Resonant atoms and molecules on the plane of coupled ladders at filling 2

Each site of the infinite plane of coupled ladders (a square lattice whose horizontal bonds are, column by column, rungs and links) holds any number of atoms a and molecules b, with n = n_a + 2n_b. A site has 2 leg bonds, 1 rung bond and 1 link bond.
H = −Σ_leg K_ij − 2 Σ_rung K_ij − ½ Σ_link K_ij + Σ u_i, with K_ij = a_i†a_j + ½b_i†b_j + h.c. and u = 10n(n − 1) + 10n_b − 5(b†a² + h.c.).
Bound e, the lowest energy per site at mean density ⟨n⟩ = 2.

Bounds and percentage ranges are rounded outwards (lower ends down, upper ends up). Gaps and other percentages come from the printed numbers.

Anderson's bound writes H as a sum of overlapping cluster Hamiltonians h, each at least its lowest level. A chemical potential handles the density: replacing u by v = u − 18.4n shifts e by −36.8. Each h conserves N = Σ n, so small N can be diagonalized (levels at or near the minimum are rounded down, to certified floors). For the tail of large N, h is bounded by a sum of one-site floors, since ±K_ij ≤ n_i + n_j, and b†a² + h.c. ≤ 4n_b + ¼n_a(n_a − 1) gives u ≥ −(55/4)n + (35/4)n².
A leg bond has h = −K₁₂ + (2/9)(v₁ + v₂). For N = 0…6 the lowest levels are 0, −5.089, −8.993, −10.629, −10.6321, −8.327, −4.133. For whole n the floor is (35/18)n² − (733/90)n ≥ 5n − 329/15 on each end, so h ≥ 5N − 658/15, which is at least −8.8667 from N = 7 on.
A rung bond has 2 times the h of a leg bond.
A link bond has 1/2 times the h of a leg bond.
So e ≥ 36.8 − 10.6321 + 1/2 × (−21.2642) + 1/2 × (−5.3161) ≥ 12.877.

Trial states bound e from above. The best Gutzwiller product of one-site states that was found has probabilities P(0), P(1), … ≈ 0.002, 0.147, 0.704, 0.142, 0.005, <0.001, … with |⟨a⟩| = 0.99 and |⟨b⟩| = 0.11. From its unrounded amplitudes, on-site energy 19.5159 and hopping −4.4776 give e ≤ 15.039. Products of clusters of 2 sites, holding all the rung bonds, give 14.815.

In the table, a cluster's bonds first have equal weights within a class, each with its share of its ends. Then each u, n and bond gets its own weight. The chemical potential is optimized for every entry. Sectors up to the listed N (lower for a row's smaller clusters) are certified one by one, on symmetric states, which hold the lowest level by Perron–Frobenius. Gaps from the reweighted bounds to 14.815 are relative to T = 4.52, the size of the hopping energy in the cluster product.
clusters | sites | N ≤ | states in the largest sector | e ≥ (equal) | e ≥ (reweighted) | gap | seconds
bonds | 2, 2, 2 | 18 | 195 | 12.877 | 12.877 | 43% | 0.6
pairs of adjacent bonds of one class + rung bonds + link bonds | 3, 2, 2 | 11 | 458 | 13.183 | 13.213 | 35% | 0.4
4-rings | 4, 4 | 14 | 3660 | 13.831 | 13.899 | 20% | 0.9

Once averaged over the lattice's symmetries, a state has the same ⟨n⟩, ⟨u⟩ and ⟨K⟩ throughout each class, and reweighting exploits that. The optimum of the equally weighted 4-rings has these uncertified averages:
part | averages | its best share of the class's u or K
α: 4 sites of degree 2 | ⟨n⟩ = 2.00, ⟨u⟩ = 18.800 | 0.80
2 leg bonds α–α | ⟨K⟩ = 1.94 | 0.80
2 rung bonds α–α | ⟨K⟩ = 2.37 | 1.00
β: 4 sites of degree 2 | ⟨n⟩ = 2.00, ⟨u⟩ = 18.751 | 0.20
2 leg bonds β–β | ⟨K⟩ = 2.37 | 0.20
2 link bonds β–β | ⟨K⟩ = 1.95 | 1.00
After reweighting, ⟨u⟩ = 18.896 on sites, ⟨K⟩ = 2.15 on leg bonds, ⟨K⟩ = 2.28 on rung bonds and ⟨K⟩ = 2.28 on link bonds. Leaving the weights of n, of u or of the bonds unoptimized gives 13.874, 13.849 or 13.831. With all weights free, also making equivalent sites agree on every P(n) up to n = 5 adds nothing visible. Thus 13.899 ≤ e ≤ 14.815, and the Gutzwiller bound is too high by 4.9% to 26% of T.

With the hopping scaled by s, using reweighted 4-rings:
s | e ≥ | Gutzwiller e ≤
1/4 | 16.206 | 16.340
1/2 | 15.778 | 16.340
3/4 | 15.006 | 15.985
5/4 | 12.538 | 13.801
3/2 | 11.005 | 12.386
2 | 7.616 | 9.219
As e is concave in s, the true hopping energy at s = 1 is at least (7.616 − 14.815)/1 = −7.199 and at most (14.815 − 15.778)/0.5 = −1.926.